Rydberg blockade on a 15-site fragment of the face-centred cubic lattice, at detuning Δ = 2

Among 15 atoms, the blockaded pairs are the path 5–6–…–11, 1–2, 1–5, 1–6, 2–3, 2–5, 2–6, 3–6, 3–7, 3–8, 4–8, 4–9, 4–10, 6–12, 7–12, 8–12, 8–13, 9–13, 10–13, 10–14, 10–15, 11–14, 11–15, 13–14, 14–15. No such pair may be doubly excited. In units of half the Rabi frequency, H = −Σ σˣᵢ − Δk on the allowed configurations, where k counts excited atoms and Δ = 2. Bound the lowest energy E₀.

Bounds, including those on Hψ/ψ, ⟨k⟩ and the cliques' levels, are rounded outwards (lower ones down, upper ones up). Widths come from the printed bounds.

Keeping the blockade only inside the cliques {1,2,5,6}, {3,7,8}, {4}, {9,13}, {10,11,14,15}, {12} enlarges the space, which can only lower the energy. Each clique is then a superatom whose drive grows as √size, with lowest level −(2 + √(4 + 4×4))/2 > −3.237, −(2 + √(4 + 4×3))/2 = −3, −(2 + √(4 + 4×2))/2 > −2.733 and −(2 + √(4 + 4×1))/2 > −2.415, so E₀ ≥ −2×3.237 − 3 − 2.733 − 2×2.415 = −17.037.

Off-diagonal elements are ≤ 0, so E₀ ≥ min Hψ/ψ for any ψ > 0 (Barta). The N(k) configurations with k excitations leave at most F(k) atoms free to be excited. Take ψ = 1.15ᵏ. Then Hψ/ψ (last column) is lowest for an excited set that leaves the most free:
k | N | such a set | its free atoms | F | −k/1.15 − 2k − 1.15F ≥
0 | 1 | {} | {1…15} | 15 | −17.25
1 | 15 | {1} | {3,4,7…15} | 11 | −15.52
2 | 75 | {3,12} | {1,4,5,9,10,11,13,14,15} | 9 | −16.09
3 | 146 | {1,3,12} | {4,9,10,11,13,14,15} | 7 | −16.66
4 | 109 | {1,3,4,12} | {11,13,14,15} | 4 | −16.08
5 | 36 | {1,3,4,12,13} | {11,15} | 2 | −16.65
6 | 4 | {1,3,4,11,12,13} | {} | 0 | −17.22
So this ψ gives E₀ ≥ −17.25. From above, ψ = 2.6ᵏ weights the rows by N×6.76ᵏ ≈ 1, 101, 3427, 45,102, 227,622, 508,202, 381,716. The unrounded weights give ⟨k⟩ ≥ 5.045, so E₀ ≤ −(2 + 2/2.6)⟨k⟩ ≤ −13.97.

Now let ψ be any function of k. Barta gives E₀ ≥ −16.56 if every ratio r(k) = ψ(k+1)/ψ(k) has F(k)r(k) ≤ 16.56 − 2k − k/r(k−1). Rounding each down:
  r(0) = 16.56/15 → 1.104
  r(1) = (16.56 − 2 − 1/1.104)/11 → 1.241
  r(2) = (16.56 − 4 − 2/1.241)/9 → 1.216
  r(3) = (16.56 − 6 − 3/1.216)/7 → 1.156
  r(4) = (16.56 − 8 − 4/1.156)/4 → 1.274
  r(5) = (16.56 − 10 − 5/1.274)/2 → 1.317
and finally 16.56 − 12 − 6/1.317 ≈ 0.0042 ≥ 0. This is a tridiagonal eigenproblem with squared off-diagonals (k+1)F(k) = 15, 22, 27, 28, 20, 12. Rayleigh's upper bound replaces F(k) by its mean (k+1)N(k+1)/N(k), giving 15, 2²×75/15 ≈ 20.0, 3²×146/75 ≈ 17.5, 4²×109/146 ≈ 11.9, 5²×36/109 ≈ 8.26, 6²×4/36 ≈ 4.00.

Or each excited atom brings its own factor:
atoms | neighbours | factor | true occupation ≈
1, 5, 11, 15 | 1: {2,5,6} | 1.31 | 0.39
4, 12 | 4: {8,9,10} | 1.86 | 0.84
2, 14 | 2: {1,3,5,6} | 0.52 | 0.004
3, 13 | 3: {2,6,7,8} | 1.86 | 0.83
7, 9 | 7: {3,6,8,12} | 0.52 | 0.004
6, 10 | 6: {1,2,3,5,7,12} | 0.31 | 0.0002
8 | 8: {3,4,7,9,12,13} | 0.31 | <0.0001
Of the 386 configurations, none is worse than the first of these three:
  {2,7,9,14} excited, none free: −8 − 4/0.52 ≥ −15.693
  none excited, all free: −4×1.31 − 4×0.52 − 4×1.86 − 3×0.31 ≥ −15.690
  {2,4,7,11,13} excited, none free: −10 − 2/0.52 − 2/1.86 − 1/1.31 ≥ −15.685
So E₀ ≥ −15.693, against −17.25 with one factor.

Barta's and Rayleigh's bounds, each optimized separately, with parameters counted after symmetry and widths relative to the 3.16286 that driving provably gains below −12:
  ψ(k), from the two tridiagonal eigenvalues (6 parameters): [−16.5574, −14.0310], 80%
  a factor per excited atom (7 parameters): [−15.6808, −15.1604], 16%
  × a function of k (12 parameters): [−15.3814, −15.1609], 7.0%
  × a factor per free atom (18 parameters, 0.1 s): [−15.1714, −15.1627], 0.28%
  × second-neighbour pair factors (28 parameters): [−15.16341, −15.16286], 0.017%
  eigenvector (all 386 configurations): [−15.16287, −15.16286]

Eigenvectors also give E₀ ≥ −13.9522 at Δ = 1.75 and −16.4142 at 2.25. By concavity in Δ, the ground state's ⟨k⟩ lies between 4(15.16286 − 13.9522) = 4.84264 and 4(16.4142 − 15.16286) = 5.00536.